Ground state of a quantum graph with three independent loops and seven Dirichlet ends

The wires are AB, AD, AK, BC, CE, DI, EF, FG, FH, GJ, HI, IL, JK, JL, LM, BO, CO, DO, EO, GO, HO, KO of length 1. On each, the Hamiltonian is −d²/dx². At an end marked O, ψ = 0. At the vertices A to M, ψ is continuous and its outgoing slopes add up to zero. Bound the lowest level λ₁.

Bounds are rounded outwards (lower ones down, upper ones up), and the tabulated energies are rounded up. Gaps come from the printed bounds.

The total length is 22, and cutting LM would isolate a part from O, so rearrangement onto an interval with one free end gives λ₁ ≥ π²/1936 ≥ 0.00509.

The torsion function w solves −w″ = 1. Its vertex values, named after the vertices, obey Σ(own − neighbour's)/ℓ = Σℓ/2, summed over a vertex's wires, of lengths ℓ:

6A − 2B − 2D − 2K = 3
−2A + 6B − 2C = 3
−2B + 6C − 2E = 3
−2A + 6D − 2I = 3
−2C + 6E − 2F = 3
−2E + 6F − 2G − 2H = 3
−2F + 6G − 2J = 3
−2F + 6H − 2I = 3
−2D − 2H + 6I − 2L = 3
−2G + 6J − 2K − 2L = 3
−2A − 2J + 6K = 3
−2I − 2J + 6L − 2M = 3
−2L + 2M = 1

So (A, B, C, D, E, F, G, H, I, J, K, L, M) = (13, 9, 8, 12, 9, 13, 12, 12, 17, 17, 12, 21, 23)/4.

wire | ℓ | w, with x from the first end | maximum | ∫w | ∫w²
AB | 1 | 13/4 − x/2 − x²/2 | 13/4 at A | 17/6 | 8.11
AD | 1 | 13/4 + x/4 − x²/2 | 105/32 at x = 1/4 | 77/24 | 10.30
AK | 1 | 13/4 + x/4 − x²/2 | 105/32 at x = 1/4 | 77/24 | 10.30
BC | 1 | 9/4 + x/4 − x²/2 | 73/32 at x = 1/4 | 53/24 | 4.88
CE | 1 | 2 + 3x/4 − x²/2 | 73/32 at x = 3/4 | 53/24 | 4.88
DI | 1 | 3 + 7x/4 − x²/2 | 17/4 at I | 89/24 | 13.88
EF | 1 | 9/4 + 3x/2 − x²/2 | 13/4 at F | 17/6 | 8.11
FG | 1 | 13/4 + x/4 − x²/2 | 105/32 at x = 1/4 | 77/24 | 10.30
FH | 1 | 13/4 + x/4 − x²/2 | 105/32 at x = 1/4 | 77/24 | 10.30
GJ | 1 | 3 + 7x/4 − x²/2 | 17/4 at J | 89/24 | 13.88
HI | 1 | 3 + 7x/4 − x²/2 | 17/4 at I | 89/24 | 13.88
IL | 1 | 17/4 + 3x/2 − x²/2 | 21/4 at L | 29/6 | 23.45
JK | 1 | 17/4 − 3x/4 − x²/2 | 17/4 at J | 89/24 | 13.88
JL | 1 | 17/4 + 3x/2 − x²/2 | 21/4 at L | 29/6 | 23.45
LM | 1 | 21/4 + x − x²/2 | 23/4 at M | 67/12 | 31.20
BO | 1 | 9/4 − 7x/4 − x²/2 | 9/4 at B | 29/24 | 1.88
CO | 1 | 2 − 3x/2 − x²/2 | 2 at C | 13/12 | 1.51
DO | 1 | 3 − 5x/2 − x²/2 | 3 at D | 19/12 | 3.26
EO | 1 | 9/4 − 7x/4 − x²/2 | 9/4 at E | 29/24 | 1.88
GO | 1 | 3 − 5x/2 − x²/2 | 3 at G | 19/12 | 3.26
HO | 1 | 3 − 5x/2 − x²/2 | 3 at H | 19/12 | 3.26
KO | 1 | 3 − 5x/2 − x²/2 | 3 at K | 19/12 | 3.26

For a positive function, the least value of −w″/w is a lower bound (Barta), so λ₁ ≥ 1/max w ≥ 0.1739. As a trial state, w gives λ₁ ≤ ∫w/∫w² ≈ 62.83/219.1, at most 0.2868.

Grounding one more vertex (ψ = 0 there) gives a lowest level of at most λ₂. The new torsion function peaks at 121/25 for A, 5.422 for B, 111/20 for C, 4.538 for D, 5.422 for E, 121/25 for F, 4.538 for G, 4.538 for H, 2.862 for I, 2.862 for J, 4.538 for K, 19/8 for L and 2.913 for M. With L grounded it has A = 19/8, B = 15/8, C = 7/4, D = 15/8, E = 15/8, F = 19/8, G = 15/8, H = 15/8, I = 7/4, J = 7/4, K = 15/8, M = 1/2 and peaks at A and at F, so Barta gives λ₂ ≥ 0.421.

With more digits, the energy of w is 62.833/219.12 ≈ 0.286752, and its variance is 22/219.12 − 0.286752² ≈ 0.018175. Temple's bound is 0.286752 − 0.018175/(0.421 − 0.286752), so λ₁ ≥ 0.1513, no better than Barta's 0.1739. Each further step solves −v″ = w and replaces w by v. The table gives its energy and variance, and Temple's bound both with λ₂ ≥ 0.421 and with λ₂ ≥ 0.763, which an exact count of levels proves.

step | upper | variance | lower, with 0.421 | with 0.763 | smaller gap/upper | time so far
1 | 0.28676 | 0.018175 | 0.1513 | 0.2485 | 13% | <1 ms
2 | 0.27233 | 0.000986 | 0.2656 | 0.2703 | 0.75% | 4 ms
3 | 0.2705872 | 0.000123 | 0.26976 | 0.27033 | 0.095% | 8 ms
4 | 0.270369 | 1.54×10⁻⁵ | 0.270266 | 0.270337 | 0.012% | 10 ms